A one-dimensional mixture of one Bose gas and one Fermi gas with contact repulsion

Spinless particles fill an infinite line, with ħ = 1, total density 1 and pair potentials λc δ(x − x′). We bound the ground-state energy per particle, E, at λ = 0.05, 0.1, 0.5 and 2.

Species | Density | Mass | c with A | c with B
A (boson) | 0.1 | 1 | 3 | 3
B (fermion) | 0.9 | 2 | 3 | –

Bounds on E and e(γ) are rounded outwards (lower ones down, upper ones up). Gaps come from the printed numbers.

A Lieb–Liniger gas of density n, inverse mass μ and coupling g has the energy density μn³e(γ)/2, with γ = g/(μn). Here e rises from γ at weak coupling to π²/3, and is enclosed from its integral equation, at the unrounded γ. The lowest state of any symmetry is bosonic, so this is a lower bound for any set of species that share μ and g. Split H into such pieces, where the μ's of those that hold a species add to at most its 1/mass, and the g's of those that hold a pair to at most its λc. The pieces' energies add to a lower bound. Like fermions never meet, so their coupling counts as ∞.

λ | Piece | n | μ | g | γ | e(γ) ≥ | Energy
0.05 | AB | 1 | 0.0063 | 0.15 | 23.8 | 2.8031 | 0.00883
0.05 | B | 0.9 | 0.4937 | ∞ | ∞ | 3.2898 | 0.59201
So E ≥ 0.6008.
0.1 | AB | 1 | 0.013 | 0.3 | 23.1 | 2.7896 | 0.01813
0.1 | B | 0.9 | 0.487 | ∞ | ∞ | 3.2898 | 0.58398
So E ≥ 0.6021.
0.5 | AB | 1 | 0.063 | 1.5 | 23.8 | 2.803 | 0.0883
0.5 | B | 0.9 | 0.437 | ∞ | ∞ | 3.289 | 0.5239
So E ≥ 0.612.
2 | AB | 1 | 0.25 | 6 | 24.0 | 2.806 | 0.3508
2 | B | 0.9 | 0.25 | ∞ | ∞ | 3.289 | 0.2997
So E ≥ 0.650.

From above, a group of species shares one Lieb–Liniger wavefunction, with μ averaged over its particles and g over its pairs. Groups that overlap are independent, and add the mean field λc n n′ for each two of their species. Separate domains divide the line; n is then the density inside one, and its energy is weighted by its share.

λ | Group | Domain (share) | n | μ | g | γ | e(γ) ≤ | Energy
0.05 | A | 1 (1) | 0.1 | 1 | 0.15 | 1.50 | 0.8624 | 0.00043
0.05 | B | 1 (1) | 0.9 | 0.5 | ∞ | ∞ | 3.290 | 0.59960
Mean field adds 0.01350, so E ≤ 0.6136.
0.1 | A | 1 (1) | 0.1 | 1 | 0.3 | 3.00 | 1.353 | 0.00068
0.1 | B | 1 (1) | 0.9 | 0.5 | ∞ | ∞ | 3.290 | 0.59960
Mean field adds 0.02700, so E ≤ 0.6273.
0.5 | A | 1 (1) | 0.1 | 1 | 1.5 | 15.0 | 2.572 | 0.0013
0.5 | B | 1 (1) | 0.9 | 0.5 | ∞ | ∞ | 3.290 | 0.5996
Mean field adds 0.1350, so E ≤ 0.736.
2 | A | 1 (0.1) | 1 | 1 | 6 | 6.00 | 1.919 | 0.0960
2 | B | 2 (0.9) | 1 | 0.5 | ∞ | ∞ | 3.290 | 0.7403
So E ≤ 0.837.

Method | λ = 0.05 | λ = 0.1 | λ = 0.5 | λ = 2
E ≥, pieces of one species (0.02 s per λ) | 0.6000 | 0.6002 | 0.600 | 0.601
E ≥, pieces of up to two species (0.03 s) | 0.6008 | 0.6021 | 0.612 | 0.650
E ≤, all independent | 0.6136 | 0.6273 | 0.736 | 1.142
E ≤, one group | 0.9048 | 0.9048 | 0.905 | 0.905
E ≤, all apart | 0.6592 | 0.6812 | 0.761 | 0.837
E ≤, best grouping | 0.6136 | 0.6273 | 0.736 | 0.837
best gap/upper bound | 2.1% | 4.0% | 17% | 22%